Error bounds on the quadrupole moment Θ_xx of formaldazine

Formaldazine, C₂H₄N₂, is the planar all-trans zigzag CH₂–N–N–CH₂, numbered 1 to 4 in that order. Its chain bonds lie in the yz plane at ±30° to +y, with the even atoms towards +z, and all its angles are 120°. Its bonds, and their symmetric copies, are C1–N2 = 1.27, N2–N3 = 1.37 and C–H = 1.09 Å. Ĥ is the Coulomb Hamiltonian of 4 π electrons (26 more are frozen) in 4 orbitals: π₁² π₂² of Hartree–Fock (RHF) in cc-pVDZ, and the 2 virtual π combinations closest to the STO-3G space. Its rounded integrals define a finite-basis problem, not the continuum one. Energies are in mEh, with totals counted from E(RHF) = −186.895 Eh. The Fock levels are π₁ −539 (36% each on N2 and N3), π₂ −380 (29% each on C1 and C4), π₃ 194 (36% each on C1 and C4) and π₄ 332 (29% each on N2 and N3). Percentages are uncertified weights of orbitals on atoms and, below, of vectors in excitations i → a of the RHF determinant (only the largest are listed).

ψ is the lowest of 12 ¹Ag states (in C₂h), and A is the quadrupole moment Θ_xx, ½Σq(3x² − r²) over all charges q, about the centre of nuclear charge (in ea₀²). Operators are projected on these states. Atomic orbitals are the valence STO-3G functions, projected on the active orbitals and Löwdin-orthogonalized. Enclose ⟨A⟩ in ψ from the means E, a and standard deviations σ, Δ of Ĥ, A in trial states φ: the normalized Møller–Plesset wavefunctions through a given order. A sharp floor under the second level may be used. Bounds are rounded outwards. Widths are taken from the printed bounds; other table entries, intermediate steps and diagnostics use unrounded values.

As an exception, ratios quoted in the text come from the printed numbers. Bounds on sin θ and the margin after ± are rounded up, and the worst-case cos θ down.

The one-electron matrix of A has the rounded eigenvalues −0.37, 0.21, 4.03, 4.24, and the nuclei and frozen electrons add −8.55. Filling the unrounded ones from either end with 2 pairs gives A₋ = −8.9 ≤ A ≤ A₊ = 8. Shell by shell, RHF gives −8.547 (nuclei and frozen electrons) + 2×0.470 (π₁) + 2×1.967 (π₂) ≈ −3.67. The determinant's Δ² = 2×1.90² (π₂ → π₄) + 2×1.78² (π₁ → π₃) ≈ 3.7², and its σ² = 214² is 42% π₁ π₂ → π₃ π₄, 17% π₂² → π₃² and 16% π₂² → π₄². The second ¹Ag level (26% π₂² → π₃²), rounded down, is β = 306. A verified Cholesky factorization of Ĥ − β plus a rank-one term proves that only ψ lies below it (this step needs the whole matrix, and is not timed below).

Write ψ = φ cos θ + χ sin θ, with χ ⊥ φ. Any admixture of levels above β adds to the spread of φ's energy, so (Temple, Eckart) tan θ ≤ σ/(β − E), which for order 1 is 98.92/(306 + 46.4): at worst, sin θ = 0.2703 and cos θ = 0.9627. If B ⪰ 0 has mean b in φ, Cauchy–Schwarz gives ⟨B⟩ ≥ ⟨ψ|B|φ⟩²/b ≥ (b cos θ − Δ sin θ)²/b for a positive bracket (Weinhold). Here a = −3.60 and Δ = 3.279. For B = A + 8.9 the bracket is 5.30×0.9627 − 3.279×0.2703 = 4.22, so ⟨A⟩ ≥ −8.9 + 4.22²/5.30 ≈ −5.6. For B = 8 − A the bracket is 11.60×0.9627 − 3.279×0.2703 = 10.28, so ⟨A⟩ ≤ 8 − 10.28²/11.60 ≈ −1.1. Without Δ, the bound a ± (A₊ − A₋) sin θ = −3.60 ± 4.57 is 2.0 times as wide.

The same steps for each trial state, with the milliseconds taken to find it, give:
φ | dimension | ms | E | σ | a | Δ | sin θ ≤ | lower | upper
RHF | 1 | <0.1 | 0.0 | 214 | −3.67 | 3.69 | 0.574 | −8.1 | 3.3
order 1 | 9 | 0.2 | −46.4 | 98.9 | −3.60 | 3.28 | 0.271 | −5.6 | −1.1
order 2 | 12 | 0.2 | −56.4 | 49.3 | −3.47 | 3.14 | 0.135 | −4.4 | −2.4
order 3 | 12 | 0.3 | −58.7 | 25.4 | −3.38 | 3.08 | 0.0696 | −3.83 | −2.90
order 4 | 12 | 0.4 | −59.3 | 13.0 | −3.33 | 3.06 | 0.0357 | −3.56 | −3.10
order 6 | 12 | 0.5 | −59.5 | 3.12 | −3.30 | 3.04 | 0.00853 | −3.36 | −3.24
order 8 | 12 | 0.6 | −59.5 | 0.650 | −3.294 | 3.04 | 0.00178 | −3.305 | −3.282

The RHF value, −3.6733, is first excluded by order 4, and order 8 proves that correlation in this space raises ⟨A⟩ by 0.368 to 0.392 ea₀². ⟨A⟩ is negative, as order 1 is the first to prove. The width at order 8 is 6.1% of 0.379, the distance from RHF's −3.673 to the uncertified true −3.294.

Diagonalization (uncertified) gives E₀ = −59.47 and ⟨A⟩ = −3.2937, and locates the slack. For some of the trial states, the table compares the bound on sin θ that an exact E₀ would allow with the true value, and then shows what the error χ is made of and how much it changes ⟨A⟩:
φ | E − E₀ | Eckart's √((E − E₀)/(β − E₀)) | true sin θ | χ | cosine of χ and (A − a)φ | linear term, sin 2θ ⟨χ, Aφ⟩ | ⟨A⟩ − a
order 1 | 13 | 0.19 | 0.13 | 86% doubles | 0.31 | 0.27 | 0.31
order 2 | 3.1 | 0.092 | 0.065 | 74% doubles | 0.40 | 0.16 | 0.17
order 3 | 0.73 | 0.045 | 0.031 | 65% doubles | 0.44 | 0.085 | 0.087
order 4 | 0.17 | 0.022 | 0.015 | 58% doubles | 0.44 | 0.040 | 0.040
order 6 | 0.0090 | 0.0050 | 0.0035 | 54% doubles | 0.29 | 0.0061 | 0.0062

At order 2, the bound on sin θ is 2.1 times the truth: it allows for an error only 365 above E₀, while the root-mean-square excitation is 756.

With order 8's sin θ ≤ 0.00178, other observables are bounded too:
observable | range | RHF | a | Δ | lower | upper
kinetic energy, ½Σp² over the 4 active electrons (in Eh) | [4.79, 9.81] | 5.1737 | 5.3073 | 0.768 | 5.3045 | 5.3101
π population of N3, the number of electrons in its atomic orbital, averaged over its C₂h images | [0, 2] | 1.1249 | 1.0979 | 0.375 | 1.0965 | 1.0993

Varying C1–N2, with new orbitals, order 8 gives:
C1–N2 | β − E | σ | sin θ ≤ | range | a | Δ | lower | upper
1.10 Å | 554 | 0.291 | 0.000526 | [−5.9, 7.9] | −1.6598 | 2.59 | −1.6625 | −1.6570
1.27 Å | 365 | 0.650 | 0.00178 | [−8.9, 8] | −3.294 | 3.04 | −3.305 | −3.282
1.40 Å | 260 | 1.20 | 0.00461 | [−11.3, 8.4] | −4.332 | 3.34 | −4.364 | −4.301
1.50 Å | 200 | 1.93 | 0.00964 | [−13.2, 8.9] | −4.97 | 3.52 | −5.04 | −4.90

So ⟨A⟩ falls at each step from 1.10 Å to 1.50 Å.